Borromean windows of AABC and its parts, in hollow wells

Particles move in the three-dimensional continuum at zero total momentum, with H = Σkᵢpᵢ² + gΣxᵢⱼ v(rᵢⱼ), p = −i∇ and v(r) = −r² exp(−r). Here k = ħ²/2m is 1 for A, 1 for B and 1/10 for C, and x is 0 for AA, 1 for AB, 0.47 for AC and 0.28 for BC. Like particles are bosons. For AAB, AAC, ABC and AABC, numbered as written, bound the critical g above which H has negative spectrum. Which can be bound while none of their parts is?

Bounds are rounded outwards (lower ones down, upper ones up), which can only narrow a proved window. The table's ratios come from the printed bounds, and are also rounded outwards.

Counting nodes at zero energy shows that p² + gv first binds at g₀ ∈ [0.21685, 0.21686]. So a pair binds at g₀(kᵢ + kⱼ)/x, which is in [0.4337, 0.4338] for AB, [0.5075, 0.5076] for AC and [0.8519, 0.8520] for BC.
If the kinetic energy T is at least Σaᵢⱼpᵢⱼ², with each pᵢⱼ conjugate to rᵢⱼ, then H ≥ 0 for g ≤ g₀ min(a/x). The naive shares (kᵢ + kⱼ)/(number of bodies − 1) drop each pair's overall motion, and Hall and Post's (kᵢ + kⱼ)(mᵢ + mⱼ)/Σm do not. Better still, take a simplex with squared edges Dᵢⱼ, put (Dⱼₗ − Dᵢₗ)/2Dᵢⱼ of each spectator's pₗ into pᵢⱼ, match T whenever pᵢ = −pⱼ and the rest vanish, and tune D until a is nearly proportional to x. Shares and their equations are exact rationals, used unrounded, and decimals of a/x are rounded down. In the other direction, a trial state has negative energy above g = ⟨T⟩/⟨−Σxv⟩.

AAB. For AB, the naive a/x = 1 gives 0.2168, and Hall and Post's 4/3 gives 0.2891. Edges D₁₂ = 38 and D₁₃ = 26 give p₁₂ = (p₁ − p₂)/2 and p₁₃ = (p₁ − p₃)/2 − (3/13)p₂. Matching needs
a₁₂ + (361/338) a₁₃ = 2
(1/4) a₁₂ + (725/676) a₁₃ = 2
so T = (4/363) p₁₂² + (676/363) (p₁₃² + p₂₃²). Now a/x ≥ 1.862, and nothing binds up to 0.4037. A Gaussian with ⟨r²⟩ ≈ (82.1, 56.1) has ⟨T⟩ ≤ 0.1498 and ⟨Σxv⟩ ≤ −0.2545, so its energy is negative from g = 0.5887.

AAC. For AC, the naive a/x = 55/47 gives 0.2537, and Hall and Post's 2.145 gives 0.4651. Edges D₁₂ = 61 and D₁₃ = 32 give p₁₂ = (p₁ − p₂)/2 and p₁₃ = (p₁ − p₃)/2 − (29/64)p₂. Matching needs
a₁₂ + 1.8169 a₁₃ ≈ 2
(1/4) a₁₂ + 1.0022 a₁₃ ≈ 1.1
so T ≈ 0.01060 p₁₂² + 1.095 (p₁₃² + p₂₃²). Now a/x ≥ 2.329, and nothing binds up to 0.5050. A Gaussian with ⟨r²⟩ ≈ (107, 56.1) has ⟨T⟩ ≤ 0.08812 and ⟨Σxv⟩ ≤ −0.1196, so its energy is negative from g = 0.7368.

ABC. For AB, AC and BC, the naive a/x = (1, 55/47, 55/28) gives 0.2168, and Hall and Post's (1/3, 2.145, 3.601) gives only 0.0722. Edges D₁₂ = 50, D₁₃ = 38 and D₂₃ = 45 give p₁₂ = (p₁ − p₂)/2 + (7/100)p₃, p₁₃ = (p₁ − p₃)/2 − (5/76)p₂ and p₂₃ = (p₂ − p₃)/2 − (2/15)p₁. Matching needs
a₁₂ + 0.3201 a₁₃ + 0.4011 a₂₃ ≈ 2
0.1849 a₁₂ + a₁₃ + 0.1344 a₂₃ ≈ 1.1
0.3249 a₁₂ + 0.1885 a₁₃ + a₂₃ ≈ 1.1
so T ≈ 1.582 p₁₂² + 0.7476 p₁₃² + 0.4450 p₂₃². Now a/x ≥ (1.582, 1.590, 1.589), and nothing binds up to 0.3430. A Gaussian with ⟨r²⟩ ≈ (60.6, 49.2, 56.2) has ⟨T⟩ ≤ 0.1109 and ⟨Σxv⟩ ≤ −0.2211, so its energy is negative from g = 0.5016.

AABC. For AB, AC and BC, the naive a/x = (2/3, 0.7801, 55/42) gives 0.1445, and Hall and Post's (4/13, 1.980, 3.324) gives only 0.0667. Edges D₁₂ = 98, D₁₃ = 76, D₁₄ = 59 and D₃₄ = 54 give p₁₂ = (p₁ − p₂)/2, p₁₃ = (p₁ − p₃)/2 − (11/76)p₂ − (5/152)p₄, p₁₄ = (p₁ − p₄)/2 − (39/118)p₂ − (11/59)p₃ and p₃₄ = (p₃ − p₄)/2 − (17/108)(p₁ + p₂). Matching needs
a₁₂ + 0.8314 a₁₃ + 1.3795 a₁₄ ≈ 2
(1/4) a₁₂ + 1.1262 a₁₃ + 0.4920 a₁₄ + 0.4322 a₃₄ ≈ 2
(1/4) a₁₂ + 0.2965 a₁₃ + 1.0287 a₁₄ + 0.1174 a₃₄ ≈ 1.1
0.4364 a₁₃ + 0.1966 a₁₄ + a₃₄ ≈ 1.1
so T ≈ 0.0001621 p₁₂² + 1.350 (p₁₃² + p₂₃²) + 0.6362 (p₁₄² + p₂₄²) + 0.3859 p₃₄². Now a/x ≥ (1.349, 1.353, 1.378), and nothing binds up to 0.2925. A Gaussian with ⟨r²⟩ ≈ (81.4, 62.5, 50.1, 45.9) has ⟨T⟩ ≤ 0.1734 and ⟨Σxv⟩ ≤ −0.4046, so its energy is negative from g = 0.4286.

Sums of correlated Gaussians (their number and time in brackets) give upper bounds. A cluster also has negative spectrum once any part of it does, which gives the better upper bound 0.5076 for AAC (from AC). The last column is the critical g relative to the g at which one of the cluster's pairs first binds, so it is at most 1.
cluster | critical g ≥ | ≤, small basis | ≤, large basis | ratio
AAB | 0.4037 | 0.4349 (8, 0.2 s) | 0.4306 (32, 1.5 s) | [0.930, 0.993]
AAC | 0.5050 | 0.5091 (8, 0.1 s) | 0.5084 (32, 1.2 s) | [0.994, 1.000]
ABC | 0.3430 | 0.4096 (8, 0.2 s) | 0.4050 (32, 0.9 s) | [0.790, 0.934]
AABC | 0.2925 | 0.3622 (10, 0.4 s) | 0.3601 (48, 8.4 s) | [0.674, 0.831]
AAB is bound with no bound part for 0.4306 < g ≤ 0.4337. For AAC no window below the pair's 0.5075 is proved. ABC is bound with no bound part for 0.4050 < g ≤ 0.4337. AABC has negative spectrum before any pair does, but ABC is only excluded up to 0.3430, so which of them binds first is undecided.